Stability against breakup of charges (+2, +2, −1, −1, −2) of masses (2, 2, 1, 1, 1)

Five point charges move in continuous three-dimensional space, with H = Σ pᵢ²/2mᵢ + Σᵢ<ⱼ qᵢqⱼ/rᵢⱼ and ħ = 1. Particles 1 to 5 have charges +2, +2, −1, −1, −2 and masses 2, 2, 1, 1, 1. E is the bottom of the spectrum, at zero total momentum, with identical particles symmetric in space. Labels such as 13 name groups of particles. Is there a bound state, and by how much?

All bounds are rounded outwards (lower ones down, upper ones up), with T and the required −V rounded up. Percentages come from the printed numbers and, except the first trial function's, are rounded down.

By the HVZ theorem the continuum starts at the lowest breakup into two fragments. A trial energy proves binding only against lower bounds on those. A fragment with no attraction counts as 0, and a pair with attraction −g/r and ν = 1/mᵢ + 1/mⱼ has −g²/(2ν). Triples are bounded below by a verified local energy (Barta) or by their pairs, and quadruples by a splitting into triples. Upper bounds come from Gaussians or from their own breakups. Rounded outwards:
13, 14, 23, 24: g = 2, ν = 1.5, energy [−1.3334, −1.3333]
15, 25: g = 4, ν = 1.5, energy [−5.3334, −5.3333]
123, 124: [−1.3356, −1.3333], not shown to be below its pair 13
125: [−5.6706, −5.6429], at least 5.8% below its pair 15
134, 234: [−1.9376, −1.9343], at least 45% below its pair 13
135, 145, 235, 245: [−5.3407, −5.3333], not shown to be below its pair 15
1234: [−2.7218, −2.6666]
1235, 1245: [−7.6059, −7.0086]
1345, 2345: [−5.3401, −5.3333]

The breakups, up to symmetry, are:
fragments | their charges | energy
134 + 25 | 0, 0 | [−7.2710, −7.2676]
1235 + 4 | +1, −1 | [−7.6059, −7.0086]
135 + 24 | −1, +1 | [−6.6741, −6.6666]
125 + 34 | +2, −2 | [−5.6706, −5.6429]
1345 + 2 | −2, +2 | [−5.3401, −5.3333]
1234 + 5 | +2, −2 | [−2.7218, −2.6666]
123 + 45 | +3, −3 | [−1.3356, −1.3333]
345 + 12 | −4, +4 | 0
The threshold is in [−7.6059, −7.2676]. If the lowest breakup has oppositely charged fragments, their 1/r tail binds them. So it's enough to get below the breakups whose fragments aren't oppositely charged, which lie at or above −7.2710 (134 + 25).

A first trial function is exp(−Σ aᵢⱼrᵢⱼ²), with a₁₃ = a₁₄ = a₂₃ = a₂₄ = 0.16, a₁₅ = a₂₅ = 0.87 and the rest zero. Its kinetic energy is (3/2)Σaν ≈ (3/2)(4 × 0.16 × 1.5 + 2 × 0.87 × 1.5) ≈ 5.36. Each ⟨1/r⟩ is √(8/(πΩ)), where Ω is the pair's resistance in a network of conductances aᵢⱼ: Ω₁₂ = 1.681, Ω₁₃ = Ω₁₄ = Ω₂₃ = Ω₂₄ = 3.545, Ω₁₅ = Ω₂₅ = 0.9949, Ω₃₄ = 6.250, Ω₃₅ = Ω₄₅ = 3.700. The potential energy is 4 × 1.231 − 8 × 0.8475 − 8 × 1.600 + 0.6383 + 4 × 0.8296 ≈ −10.70. The total, about −5.34, is 30% short of −7.6059.

Sums of such Gaussians, symmetrized and with every aᵢⱼ locally optimized as a random search adds terms, under a growing cap on their widths, give in ball arithmetic the upper bounds U. Margins are relative, and rounded down.
Gaussians | U | margin below −7.6059 | below −7.2676 (no proof) | seconds
1 | −6.38 | −16.2% | −12.3% | 0.03
4 | −7.30 | −4.03% | 0.445% | 0.1
12 | −7.58 | −0.341% | 4.29% | 0.6
35 | −7.6454 | 0.519% | 5.19% | 1.6
100 | −7.6582 | 0.687% | 5.37% | 5.2
300 | −7.6600 | 0.711% | 5.39% | 34

U first passes −7.6059 with 35 Gaussians. The system is bound, by at least 0.0541. A separate splitting of H into triples gives E ≥ −9.249, so the binding energy is at most 1.99.

In the last trial state (⟨1/r⟩ is rounded so as to raise the energy, and ⟨r⟩ is uncertified):
pairs | qᵢqⱼ | ⟨1/r⟩ | ⟨r⟩ | ⟨r⟩ of the pair alone
12 | +4 | 1.0150 | 1.24 | –
13, 14, 23, 24 | −2 | 0.99723 | 1.49 | 1.13
15, 25 | −4 | 1.9235 | 0.875 | 0.563
34 | +1 | 0.67351 | 1.96 | –
35, 45 | +2 | 0.82822 | 1.62 | –
Its potential energy is thus V ≤ −15.319, and its kinetic energy is found to be T ≤ 2.6044/m₁ + 2.6044/m₂ + 0.69340/m₃ + 0.69340/m₄ + 3.6691/m₅. For other masses the same state, best dilated, gives E ≤ −V²/(4T). That proves binding if it's below each breakup whose fragments don't have opposite charges, since a 1/r tail binds any that do. For a fragment of three or more, lighter particles keep the lower bound, and ones f times as heavy at worst multiply it by f. For example:
change | T | E ≤ | those breakups ≥ | verdict
m₁ × 0.8 | 7.9859 | −7.346 | −7.271 (134 + 25) | bound
m₁ × 1.25 | 7.3999 | −7.928 | −7.756 (134 + 25) | bound
m₃ × 0.8 | 7.8337 | −7.489 | −7.271 (134 + 25) | bound
m₃ × 1.25 | 7.5217 | −7.799 | −7.756 (134 + 25) | bound
m₅ × 0.8 | 8.5776 | −6.839 | −6.510 (134 + 25) | bound
m₅ × 1.25 | 6.9265 | −8.470 | −8.092 (134 + 25) | bound
m₁ and m₂ × 0.8 | 8.3114 | −7.058 | −6.861 (134 + 25) | bound
m₁ and m₂ × 1.25 | 7.1395 | −8.217 | −8.137 (134 + 25) | bound
m₃ and m₄ × 0.8 | 8.0070 | −7.327 | −7.271 (134 + 25) | bound
m₃ and m₄ × 1.25 | 7.3830 | −7.946 | −7.756 (134 + 25) | bound
At the original masses it's enough that −V ≥ 15.267 > √(4 × 7.6603 × 7.6059). The repulsions add up to at most 8.047 and can only raise thresholds, so they could all be 0.64% stronger.